A ladder of bounds on the lowest ¹Σ⁺, ³Σ⁺ and ³Π levels of LiH₃⁴⁺ (line, R = 1.5 bohr)

Two electrons move in the continuum around fixed nuclei: Li, H(1), H(2) and H(3) lie on a line in that order, with spacing R, where R = 1.5. In atomic units Ĥ = h₁ + h₂ + 1/r₁₂, with h = −∇²/2 − 3/r_Li − 1/r_H(1) − 1/r_H(2) − 1/r_H(3). Energies omit the nuclear repulsion, 2·1/1.5 + 3/1.5 + 1/3 + 3/3 + 3/4.5 ≈ 5.333. The point group is C∞v, of whose rotations about the z axis only multiples of 45° are used to sort the states. In each of the sectors ¹Σ⁺ (totally symmetric), ³Σ⁺ and ³Π (transforming like x), the levels are E₀ ≤ E₁ ≤ …, with each multiplet counted once. Enclose E₀.

Bounds are rounded outwards (lower ones and ρ down, upper ones up). Percentage gaps come from the printed numbers.

The simplest bound unites the centres. With the hydrogen-like g_A = −∇²/2 − 6/r_A, h = (1/2)g_Li + (1/6)g_H(1) + (1/6)g_H(2) + (1/6)g_H(3), so dropping the repulsion and filling each g's shells gives at least −36 for singlets (1s²) and −22.5 for triplets (1s 2s). The states of h below −0.83 are counted by the eigenvalues above 1 of its Birman–Schwinger kernel. Expanding that in 2024 Sturmians, with a bound on the rest, shows that eigenvalue number 30 is at most 0.987, so there are only 29: 11×σ + 5×π + 3×δ + φ. Gaussian orbitals |i⟩ approximate those, and 2×π + 4×σ more allow for correlation. Bounds on their residuals prove h ≥ Σ eᵢ|i⟩⟨i| − 0.83(1 − P), where P projects on all 37. These are the main ones used below, with their radius about the centre of charge, their mean inverse distance from each kind of centre (which shows where they sit) and their e:

orbital | √⟨r²⟩ | ⟨1/r_Li⟩ | ⟨1/r_H(1)⟩ | ⟨1/r_H(2)⟩ | ⟨1/r_H(3)⟩ | e
1σ | 1.57 | 2.98 | 0.69 | 0.34 | 0.22 | −5.739
2σ | 1.23 | 0.69 | 1.32 | 0.78 | 0.37 | −3.143
3σ | 2.13 | 0.48 | 0.67 | 1.05 | 0.75 | −2.456
1π | 1.93 | 0.78 | 0.63 | 0.38 | 0.25 | −2.254
4σ | 2.7 | 0.80 | 0.44 | 0.28 | 0.20 | −1.975
5σ | 2.8 | 0.44 | 0.53 | 0.66 | 0.86 | −1.754
2π | 2.4 | 0.45 | 0.51 | 0.53 | 0.37 | −1.673
3π | 3.4 | 0.38 | 0.41 | 0.34 | 0.31 | −1.252
4π | 3.5 | 0.38 | 0.34 | 0.34 | 0.31 | −1.183

¹Σ⁺ has 15·16/2 (σ⊗σ) + 7·8/2 (π⊗π) + 3·4/2 (δ⊗δ) + 1·2/2 (φ⊗φ) = 155 configurations. ³Σ⁺ has 15·14/2 (σ⊗σ) + 7·6/2 (π⊗π) + 3·2/2 (δ⊗δ) = 129 configurations. ³Π has 15·7 (σ⊗π) + 7·3 (π⊗δ) + 3·1 (δ⊗φ) = 129 configurations. Without repulsion a configuration has its bare energy, the sum of its e. A state with an electron outside P is only known to lie above −5.739 − 0.83 = −6.569, a ceiling on every bound from these orbitals. Bazley's projection restores part of the repulsion: by Cauchy–Schwarz, 1/r₁₂ is at least the operator that is (Q r₁₂ Q)⁻¹ on a set Q of configurations and 0 elsewhere, so that replacement lowers every level.

Alone in Q, a configuration is lifted by 1/⟨r₁₂⟩, which is less than its true ⟨1/r₁₂⟩, while the others stay at their bare energies. The lowest few are:

sector | configuration | bare | ⟨r₁₂⟩ | bare + 1/⟨r₁₂⟩ | ⟨1/r₁₂⟩
¹Σ⁺ | (1σ)² | −5.739 − 5.739 = −11.478 | 0.7354 | −10.12 | 1.86
¹Σ⁺ | 1σ 2σ | −5.739 − 3.143 = −8.882 | 1.919 | −8.36 | 0.696
¹Σ⁺ | 1σ 3σ | −5.739 − 2.456 = −8.195 | 3.039 | −7.87 | 0.481
¹Σ⁺ | 1σ 4σ | −5.739 − 1.975 = −7.714 | 1.832 | −7.17 | 0.767
³Σ⁺ | 1σ 2σ | −5.739 − 3.143 = −8.882 | 1.987 | −8.38 | 0.594
³Σ⁺ | 1σ 3σ | −5.739 − 2.456 = −8.195 | 3.073 | −7.87 | 0.422
³Σ⁺ | 1σ 4σ | −5.739 − 1.975 = −7.714 | 1.881 | −7.18 | 0.635
³Σ⁺ | 1σ 5σ | −5.739 − 1.754 = −7.493 | 3.503 | −7.21 | 0.396
³Π | 1σ 1π | −5.739 − 2.254 = −7.993 | 1.718 | −7.41 | 0.700
³Π | 1σ 2π | −5.739 − 1.673 = −7.412 | 2.885 | −7.07 | 0.431
³Π | 1σ 3π | −5.739 − 1.252 = −6.991 | 3.375 | −6.69 | 0.376
³Π | 1σ 4π | −5.739 − 1.183 = −6.922 | 3.571 | −6.64 | 0.358

With Q made of all configurations of the lowest orbitals (49 s in all), each sector's first two levels are bounded as follows:

orbitals | size of Q in ¹Σ⁺ | E₀ ≥ | E₁ ≥ | size of Q in ³Σ⁺ | E₀ ≥ | E₁ ≥ | size of Q in ³Π | E₀ ≥ | E₁ ≥
1 | 1 | −10.119 | −8.882 | 0 | −8.882 | −8.195 | 0 | −7.993 | −7.412
2 | 3 | −10.104 | −8.345 | 1 | −8.379 | −8.195 | 0 | −7.993 | −7.412
3 | 6 | −10.097 | −8.331 | 3 | −8.366 | −7.823 | 0 | −7.993 | −7.412
5 | 7 | −10.094 | −8.330 | 3 | −8.366 | −7.823 | 3 | −7.412 | −7.411
7 | 16 | −10.065 | −8.326 | 10 | −8.362 | −7.802 | 5 | −7.412 | −7.407
12 | 25 | −10.059 | −8.322 | 16 | −8.359 | −7.800 | 14 | −7.405 | −7.031
18 | 47 | −10.052 | −8.321 | 34 | −8.358 | −7.799 | 36 | −7.395 | −7.025
29 | 88 | −10.045 | −8.319 | 68 | −8.356 | −7.795 | 73 | −7.393 | −7.020
34 | 113 | −10.012 | −8.316 | 90 | −8.354 | −7.793 | 108 | −7.380 | −7.010
37 | 155 | −9.923 | −8.305 | 129 | −8.348 | −7.784 | 129 | −7.376 | −7.008

For a normalized ψ of K symmetrized correlated Gaussians, λ = ⟨Ĥ⟩ is an upper bound and r = (Ĥ − λ)ψ is the residual. If λ < ρ ≤ E₁, then (Ĥ − E₀)(Ĥ − ρ) ≥ 0, which gives Temple's E₀ ≥ λ − ‖r‖²/(ρ − λ). Even with half its kinetic energy, h is certified to stay above −11.9. So with T the electrons' kinetic energy and any s > 0, Ĥ + c ≥ (T + s)/2 for c = 23.8 + s/2. Dividing the product by Ĥ + c discounts the residual's short wavelengths, and gives the weighted bound E₀ ≥ λ − μ(ρ + c)/(ρ − λ) for a certified μ ≥ 2⟨r|(T + s)⁻¹|r⟩. Both norms are rounded up far enough to cover the rounding of λ.

¹Σ⁺ has ρ = −8.305, s = 5 and c = 26.3:

K | λ | ‖r‖² | μ | Temple's bound | weighted bound | seconds
4 | −9.710 | 23.0 | 0.118 | −26.1 | −11.222 | 0.2
8 | −9.755 | 13.2 | 0.0297 | −18.86 | −10.124 | 0.4
16 | −9.7674 | 6.24 | 0.00585 | −14.04 | −9.8394 | 0.9
32 | −9.76969 | 3.18 | 0.000694 | −11.95 | −9.77822 | 2.1
64 | −9.769953 | 1.22 | 6.31×10⁻⁵ | −10.603 | −9.770729 | 5.5
128 | −9.7699767 | 0.483 | 4.47×10⁻⁶ | −10.100 | −9.7700317 | 17
256 | −9.76997811 | 0.292 | 5.54×10⁻⁷ | −9.970 | −9.76998492 | 65

In the last row ρ − λ = 1.46497811, so the weighted bound subtracts 5.54×10⁻⁷·17.995/1.46497811 ≤ 0.00000681.

³Σ⁺ has ρ = −7.784, s = 5 and c = 26.3:

K | λ | ‖r‖² | μ | Temple's bound | weighted bound | seconds
4 | −8.206 | 17.2 | 0.143 | −49.0 | −14.481 | 0.2
8 | −8.287 | 13.7 | 0.0716 | −35.6 | −10.923 | 0.5
16 | −8.319 | 9.06 | 0.0262 | −25.3 | −9.226 | 1.1
32 | −8.331 | 4.69 | 0.00513 | −16.91 | −8.505 | 2.4
64 | −8.3333 | 1.70 | 0.000633 | −11.43 | −8.3547 | 6.0
128 | −8.33357 | 0.684 | 5.98×10⁻⁵ | −9.58 | −8.33559 | 17
256 | −8.333598 | 0.335 | 5.83×10⁻⁶ | −8.944 | −8.333795 | 62

In the last row ρ − λ = 0.549598, so the weighted bound subtracts 5.83×10⁻⁶·18.516/0.549598 ≤ 0.000197.

³Π has ρ = −7.008, s = 5 and c = 26.3 (its Gaussians also reach ³Φ, which Bazley's bound puts above −6.569):

K | λ | ‖r‖² | μ | Temple's bound | weighted bound | seconds
4 | −7.287 | 16.5 | 0.0973 | −66.5 | −14.015 | 0.4
8 | −7.336 | 7.55 | 0.0317 | −30.4 | −9.201 | 0.7
16 | −7.356 | 5.90 | 0.00906 | −24.4 | −7.859 | 1.8
32 | −7.3609 | 2.75 | 0.00167 | −15.16 | −7.4522 | 4.2
64 | −7.3616 | 1.18 | 0.000305 | −10.70 | −7.3783 | 10
128 | −7.36180 | 0.537 | 5.72×10⁻⁵ | −8.88 | −7.36492 | 30
256 | −7.361828 | 0.419 | 1.23×10⁻⁵ | −8.55 | −7.362499 | 110

In the last row ρ − λ = 0.353828, so the weighted bound subtracts 1.23×10⁻⁵·19.292/0.353828 ≤ 0.000671.

Here are the lower bounds together. In brackets is each one's gap to the best upper bound, relative to the ionization energy (the ion's ground energy, from a separate trial function, less this level's upper bound: −5.735 + 9.769 = 4.034 for ¹Σ⁺, −5.735 + 8.333 = 2.598 for ³Σ⁺, −5.735 + 7.361 = 1.626 for ³Π).

method | ¹Σ⁺ | ³Σ⁺ | ³Π
united centres | −36 (650%) | −22.5 (545%) | −22.5 (931%)
bare | −11.478 (42%) | −8.882 (21%) | −7.993 (39%)
Bazley, one configuration | −10.119 (8.7%) | −8.379 (1.7%) | −7.412 (3.1%)
Bazley, 37 orbitals | −9.923 (3.8%) | −8.348 (0.55%) | −7.376 (0.87%)
Temple | −9.970 (5.0%) | −8.944 (23%) | −8.55 (73%)
weighted | −9.76998492 (0.00017%) | −8.333795 (0.0076%) | −7.362499 (0.041%)
E₀ ∈ | [−9.76998492, −9.76997811] | [−8.333795, −8.333598] | [−7.362499, −7.361828]

³Σ⁺ − ¹Σ⁺ is in [1.43618311, 1.43638692], and the first row whose bound on ³Σ⁺ proves that order is "bare". ³Π − ¹Σ⁺ is in [2.40747911, 2.40815692], and the first row whose bound on ³Π proves that order is "bare". Adding at least 5.333 for the centres puts ¹Σ⁺ above −4.437, at least 2.785 above separated ground-state Li⁺ + H⁺ + H⁺ + H⁺ (at most −(3 − 5/16)² ≤ −7.222, by a screened 1s² trial function). Adding at least 5.333 for the centres puts ³Σ⁺ above −3.001, at least 1.999 above separated ground-state Li²⁺ + H + H⁺ + H⁺ (−9/2 − 1/2 = −5). The lowest triplet is ³Σ⁺, as the same methods give ³Π ≥ −7.362499, ³Δ ≥ −6.739 and at least −6.569 in every other sector. The last trial functions have these means, which are not bounds (Σ runs over the electrons, and equivalent centres are averaged):

state | kinetic energy | r₁₂ | 1/r₁₂ | Σ1/r_Li | Σ1/r_H(1) | Σ1/r_H(2) | Σ1/r_H(3)
¹Σ⁺ | 7.160 | 0.884 | 1.537 | 5.302 | 1.420 | 0.688 | 0.453
³Σ⁺ | 5.528 | 2.39 | 0.489 | 3.521 | 1.805 | 1.295 | 0.690
³Π | 5.283 | 2.20 | 0.548 | 3.545 | 1.287 | 0.765 | 0.506